A sum of squares for free fermions on an infinite decorated chain of four sites per cell

The c are fermion operators, and n = c†c. The number of particles is free. H is the sum of h over all shifts of the site numbers by multiples of 4. Enclose the ground-state energy per cell, e₀, for
  h = n₂ + n₃ + n₄ − (2c†₁c₄ + 2c†₂c₄ + 2c†₃c₄ + 2c†₃c₆ + 2c†₄c₈ + h.c.)

Bounds are rounded outwards (lower ones down, upper ones up). Percentages come from the rounded numbers as printed.

The aim is to write the energy as a constant plus squares A†A, whose means cannot be negative. H is unchanged by complex conjugation and shifts. Average the ground state over the group that these generate, and write ≃ between operators that then have equal means. Then h ≃ n₂ + n₃ + n₄ − 4c†₁c₄ − 4c†₂c₄ − 4c†₃c₄ − 4c†₃c₆ − 4c†₄c₈. Take
  A₁ = 2c₃ − 4c₄ − 5c₅ − 5c₆ − 3c₇ + 10c₈
    A₁†A₁ = 4n₃ + 16n₄ + 25n₅ + 25n₆ + 9n₇ + 100n₈ − (8c†₃c₄ + 10c†₃c₅ + 10c†₃c₆ + 6c†₃c₇ − 20c†₃c₈ − 20c†₄c₅ − 20c†₄c₆ − 12c†₄c₇ + 40c†₄c₈ − 25c†₅c₆ − 15c†₅c₇ + 50c†₅c₈ − 15c†₆c₇ + 50c†₆c₈ + 30c†₇c₈ + h.c.) ≃ 25n₁ + 25n₂ + 13n₃ + 116n₄ + 50c†₁c₂ + 30c†₁c₃ − 100c†₁c₄ + 30c†₂c₃ − 100c†₂c₄ − 76c†₃c₄ − 20c†₃c₅ − 20c†₃c₆ − 12c†₃c₇ + 40c†₃c₈ + 40c†₄c₅ + 40c†₄c₆ + 24c†₄c₇ − 80c†₄c₈
  A₂ = 10c₃ − c₄ + 3c₅ − 9c₆ + 2c₇
    A₂†A₂ = 100n₃ + n₄ + 9n₅ + 81n₆ + 4n₇ − (10c†₃c₄ − 30c†₃c₅ + 90c†₃c₆ − 20c†₃c₇ + 3c†₄c₅ − 9c†₄c₆ + 2c†₄c₇ + 27c†₅c₆ − 6c†₅c₇ + 18c†₆c₇ + h.c.) ≃ 9n₁ + 81n₂ + 104n₃ + n₄ − 54c†₁c₂ + 12c†₁c₃ − 36c†₂c₃ − 20c†₃c₄ + 60c†₃c₅ − 180c†₃c₆ + 40c†₃c₇ − 6c†₄c₅ + 18c†₄c₆ − 4c†₄c₇
  A₃ = 3c†₃ + 4c†₄ + 2c†₅ + 4c†₆ + c†₇ + 5c†₈
    A₃†A₃ = 71 − 9n₃ − 16n₄ − 4n₅ − 16n₆ − n₇ − 25n₈ − (12c†₃c₄ + 6c†₃c₅ + 12c†₃c₆ + 3c†₃c₇ + 15c†₃c₈ + 8c†₄c₅ + 16c†₄c₆ + 4c†₄c₇ + 20c†₄c₈ + 8c†₅c₆ + 2c†₅c₇ + 10c†₅c₈ + 4c†₆c₇ + 20c†₆c₈ + 5c†₇c₈ + h.c.) ≃ 71 − 4n₁ − 16n₂ − 10n₃ − 41n₄ − 16c†₁c₂ − 4c†₁c₃ − 20c†₁c₄ − 8c†₂c₃ − 40c†₂c₄ − 34c†₃c₄ − 12c†₃c₅ − 24c†₃c₆ − 6c†₃c₇ − 30c†₃c₈ − 16c†₄c₅ − 32c†₄c₆ − 8c†₄c₇ − 40c†₄c₈
  A₄ = c†₃ − 2c†₄ − 6c†₅ − 5c†₇ − 5c†₈
    A₄†A₄ = 91 − n₃ − 4n₄ − 36n₅ − 25n₇ − 25n₈ + (2c†₃c₄ + 6c†₃c₅ + 5c†₃c₇ + 5c†₃c₈ − 12c†₄c₅ − 10c†₄c₇ − 10c†₄c₈ − 30c†₅c₇ − 30c†₅c₈ − 25c†₇c₈ + h.c.) ≃ 91 − 36n₁ − 26n₃ − 29n₄ − 60c†₁c₃ − 60c†₁c₄ − 46c†₃c₄ + 12c†₃c₅ + 10c†₃c₇ + 10c†₃c₈ − 24c†₄c₅ − 20c†₄c₇ − 20c†₄c₈
Let W = 2A₁†A₁ + A₂†A₂ + 3A₃†A₃ + A₄†A₄, and compare it with the energy term by term:
operator | coefficient in W | in 80h
c†₁c₄ | 2·(−100) + 3·(−20) − 60 = −320 | −320
c†₂c₄ | 2·(−100) + 3·(−40) = −320 | −320
c†₃c₄ | 2·(−76) − 20 + 3·(−34) − 46 = −320 | −320
c†₃c₆ | 2·(−20) − 180 + 3·(−24) = −292 | −320
c†₄c₈ | 2·(−80) + 3·(−40) − 20 = −300 | −320
n₂ | 2·25 + 81 + 3·(−16) = 83 | 80
n₃ | 2·13 + 104 + 3·(−10) − 26 = 74 | 80
n₄ | 2·116 + 1 + 3·(−41) − 29 = 81 | 80
c†₃c₅ | 2·(−20) + 60 + 3·(−12) + 12 = −4 | 0
c†₃c₇ | 2·(−12) + 40 + 3·(−6) + 10 = 8 | 0
c†₃c₈ | 2·40 + 3·(−30) + 10 = 0 | 0
c†₄c₅ | 2·40 − 6 + 3·(−16) − 24 = 2 | 0
c†₄c₆ | 2·40 + 18 + 3·(−32) = 2 | 0
c†₄c₇ | 2·24 − 4 + 3·(−8) − 20 = 0 | 0
n₁ | 2·25 + 9 + 3·(−4) − 36 = 11 | 0
c†₁c₂ | 2·50 − 54 + 3·(−16) = −2 | 0
c†₁c₃ | 2·30 + 12 + 3·(−4) − 60 = 0 | 0
c†₂c₃ | 2·30 − 36 + 3·(−8) = 0 | 0
1 | 3·71 + 91 = 304 | 0
So 80h ≃ W − 304 − 11n₁ − 3n₂ + 6n₃ − n₄ + 2c†₁c₂ + 4c†₃c₅ − 28c†₃c₆ − 8c†₃c₇ − 2c†₄c₅ − 2c†₄c₆ − 20c†₄c₈. As ⟨W⟩ ≥ 0 and products of n's have means in [0, 1] and the other terms in [−½, ½], e₀ ≥ (−304 − 11 − 3 − 1 − 1 − 2 − 14 − 4 − 1 − 1 − 10)/80 = −22/5 = −4.4.

For an upper bound, take the state (unnormalized; a ket lists its sites' occupations, and its own creation operators stand in the order of those sites), repeated every four sites:
  5|1100⟩ + 2|1010⟩ + 4|1001⟩ − 6|0110⟩ − 3|0101⟩ + 4|0011⟩ on sites 3, 5, 6 and 8, with ⟨c†₅c₈⟩ = 22/53, ⟨c†₆c₈⟩ = 13/53, ⟨c†₃c₆⟩ = 23/53, ⟨n₆⟩ = 28/53, ⟨n₃⟩ = 45/106, ⟨n₈⟩ = 41/106
The blocks are created one after another. Between two of them, hopping has mean 0, and densities are independent. This gives −4·(22/53) − 4·(13/53) − 4·(23/53) = −232/53 from the hopping and 28/53 + 45/106 + 41/106 = 71/53 from the site terms. So ⟨h⟩ = −161/53 ≤ −3.0377.

Hence −4.4 ≤ e₀ ≤ −3.0377, a gap of 31% of the energy that the trial state gains by hopping (4.377). A ring of 12 sites gives −3.721 (uncertified).